Free energy of the lattice gas on the bilayer Lieb lattice with two types of bond

The infinite bilayer Lieb lattice has sites A to F in each cell (x,y). With a bare letter meaning cell 0, the bonds of type 1 are the translates of A–B, A–C, A–C(−1,0), A–E, A–E(0,−1), B–D, B–D(−1,0), B–F and B–F(0,−1); those of type 2 are the translates of C–D and E–F. Each site holds n = 0 or 1 particles. The Boltzmann weight has a factor 2^(nᵢnⱼ) for each bond of type 1 and (1/10)^(nᵢnⱼ) for each bond of type 2. Z sums these weights on a box of N sites with free boundaries. Bound p = lim (ln Z)/N, which is −βf per site.

Bounds are rounded outwards (lower ones down, upper ones up). Gaps and percentages come from the printed numbers.

Give the states 0, 1 independent probabilities (2/17, 15/17) on A and B; (15/31, 16/31) on C, D, E and F. By Gibbs–Bogoliubov, p is at least any state's entropy plus its mean log weight, here 0.5825 + 0.7370 ln 2 + 0.0888 ln(1/10), so p ≥ 0.8888.

Order the sites by y, then x, then letter, and write the weight as a product of one factor W per site, which depends on that site and on a few earlier ones, its shield. Summing over the last site turns its W into a number R(shield), and so on backwards, so each site multiplies Z by between min R and max R. Moving a positive factor from some sites in one W to their translates in another leaves p unchanged, and can make R more even. Each site is numbered 0, and its shield 1, 2, … is the first k of its list, but always includes those before the semicolon, with which it interacts.
A: C(−1,0), E(0,−1); D(−1,0), F(0,−1), E(1,−1), F(1,−1), E(−1,0), E(2,−1), F(−1,0)
B: A, D(−1,0), F(0,−1); F(1,−1), E(1,−1), F(−1,0), F(2,−1), E(−1,0), E(2,−1)
C: A; B, E(1,−1), F(1,−1), E(2,−1), F(2,−1), E(3,−1), F(3,−1), E(−1,0)
D: C, B; F(1,−1), E(1,−1), F(2,−1), E(2,−1), F(3,−1), E(3,−1), A
E: A; B, E(−1,0), F(−1,0), E(−2,0), C, E(1,−1), F(−2,0), D
F: E, B; F(−1,0), E(−1,0), F(−2,0), D, F(1,−1), E(−2,0), C

With nothing moved, only the sites that interact with site 0 matter.
A: W = 2^(n₀n₁ + n₀n₂), so R(00) = 2, R(01) = R(10) = 1 + 2 = 3, R(11) = 1 + 4 = 5.
B: W = 2^(n₀n₁ + n₀n₂ + n₀n₃), so R(000) = 2, R(001) = R(010) = R(100) = 1 + 2 = 3, R(011) = R(101) = R(110) = 1 + 4 = 5, R(111) = 1 + 8 = 9.
C: W = 2^(n₀n₁), so R(0) = 2, R(1) = 1 + 2 = 3.
D: W = 2^(n₀n₂) · (1/10)^(n₀n₁), so R(00) = 2, R(01) = 1 + 2 = 3, R(10) = 1 + 1/10 = 11/10, R(11) = 1 + 1/5 = 6/5.
E: W = 2^(n₀n₁), so R(0) = 2, R(1) = 1 + 2 = 3.
F: W = 2^(n₀n₂) · (1/10)^(n₀n₁), so R(00) = 2, R(01) = 1 + 2 = 3, R(10) = 1 + 1/10 = 11/10, R(11) = 1 + 1/5 = 6/5.
Hence 2 × 2 × 2 × 11/10 × 2 × 11/10 ≤ e^(6p) ≤ 5 × 9 × 3 × 3 × 3 × 3, and 0.493 ≤ p ≤ 1.367.

At k = 1, move factors from 1 of A to 0 of C; 2 of A to 0 of E; 1 of B to 0 of A; 2 of B to 0 of D; 3 of B to 0 of F; 1 of C to 0 of A; 1 of D to 0 of C; 1 of E to 0 of A; 2 of F to 0 of B and 1 of F to 0 of E.
A: W = 2^(n₀n₁ + n₀n₂) · (5/9)^(n₁ + n₂) · (12/7)^n₀ · (10/7)^n₀ · (7/5)^n₀, so R(00) = 1 + 24/7 = 31/7, R(01) = R(10) = 5/9 + 80/21 = 275/63, R(11) = 25/81 + 800/189 = 2575/567.
B: W = 2^(n₀n₁ + n₀n₂ + n₀n₃) · (7/12)^(n₁ + n₂ + n₃) · (11/8)^n₀, so R(000) = 1 + 11/8 = 19/8, R(001) = R(010) = R(100) = 7/12 + 77/48 = 35/16, R(011) = R(101) = R(110) = 49/144 + 539/288 = 637/288, R(111) = 343/1728 + 3773/1728 = 343/144.
C: W = 2^(n₀n₁) · (9/5)^n₀ · (7/10)^n₁ · (3/7)^n₀, so R(0) = 1 + 27/35 = 62/35, R(1) = 7/10 + 27/25 = 89/50.
D: W = 2^(n₀n₂) · (1/10)^(n₀n₁) · (12/7)^n₀ · (7/3)^n₁, so R(00) = 1 + 12/7 = 19/7, R(01) = 1 + 24/7 = 31/7, R(10) = 7/3 + 2/5 = 41/15, R(11) = 7/3 + 4/5 = 47/15.
E: W = 2^(n₀n₁) · (9/5)^n₀ · (5/7)^n₁ · (4/11)^n₀, so R(0) = 1 + 36/55 = 91/55, R(1) = 5/7 + 72/77 = 127/77.
F: W = 2^(n₀n₂) · (1/10)^(n₀n₁) · (12/7)^n₀ · (8/11)^n₂ · (11/4)^n₁, so R(00) = 1 + 12/7 = 19/7, R(01) = 8/11 + 192/77 = 248/77, R(10) = 11/4 + 33/70 = 451/140, R(11) = 2 + 24/35 = 94/35.
Hence 275/63 × 35/16 × 62/35 × 19/7 × 127/77 × 94/35 ≤ e^(6p) ≤ 2575/567 × 343/144 × 89/50 × 31/7 × 91/55 × 451/140, and 0.885 ≤ p ≤ 1.020.

Next, arbitrary moved factors are optimized for each side separately, the lower one by a local search. The upper bound is then the Markov entropy decomposition, which replaces the entropy per site by that of a site given its shield. Gaps are relative to Δ = p − 0.7612, the gain over uniformly random states, which is 0.189 at the midpoint of the best bounds.
k | shield states | p ≥ | p ≤ | gap/Δ | time
1 | 24 | 0.939 | 0.968 | 15% | 0.1 s
2 | 28 | 0.945 | 0.957 | 6.3% | 0.1 s
3 | 48 | 0.9485 | 0.9524 | 2.1% | 0.1 s
4 | 96 | 0.95012 | 0.95053 | 0.22% | 0.2 s
5 | 192 | 0.95025 | 0.95039 | 0.074% | 0.3 s
6 | 384 | 0.950313 | 0.950332 | 0.010% | 0.5 s
7 | 768 | 0.950316 | 0.950329 | 0.0069% | 1 s
8 | 1,536 | 0.9503183 | 0.9503266 | 0.0044% | 4 s
9 | 3,072 | 0.9503207 | 0.9503243 | 0.0019% | 15 s

The Bethe approximation, 0.95073, lies 0.21% of Δ above the best upper bound. At k = 6, the upper bound is 1.367 with nothing moved, 0.9672 with one-site factors, 0.950526 with pairs, 0.950340 with triples and 0.950332 with four-site factors, as with all factors.

The local distribution that attains the k = 9 upper bound has, uncertified, ⟨nᵢnⱼ⟩ = 0.487 on type 1, ⟨nᵢnⱼ⟩ = 0.126 on type 2 and ⟨nᵢ⟩ = 0.624, against 0.491, 0.266 and 0.638 in the product state. With an added weight w^(nᵢ) for each site, w = 200/201 gives p ≤ 0.9472157 and w = 201/200 gives p ≤ 0.9534367. As p is convex in ln w, with slope ⟨nᵢ⟩, chords to p ≥ 0.9503207 prove 0.6225 ≤ ⟨nᵢ⟩ ≤ 0.6248, averaged over sites.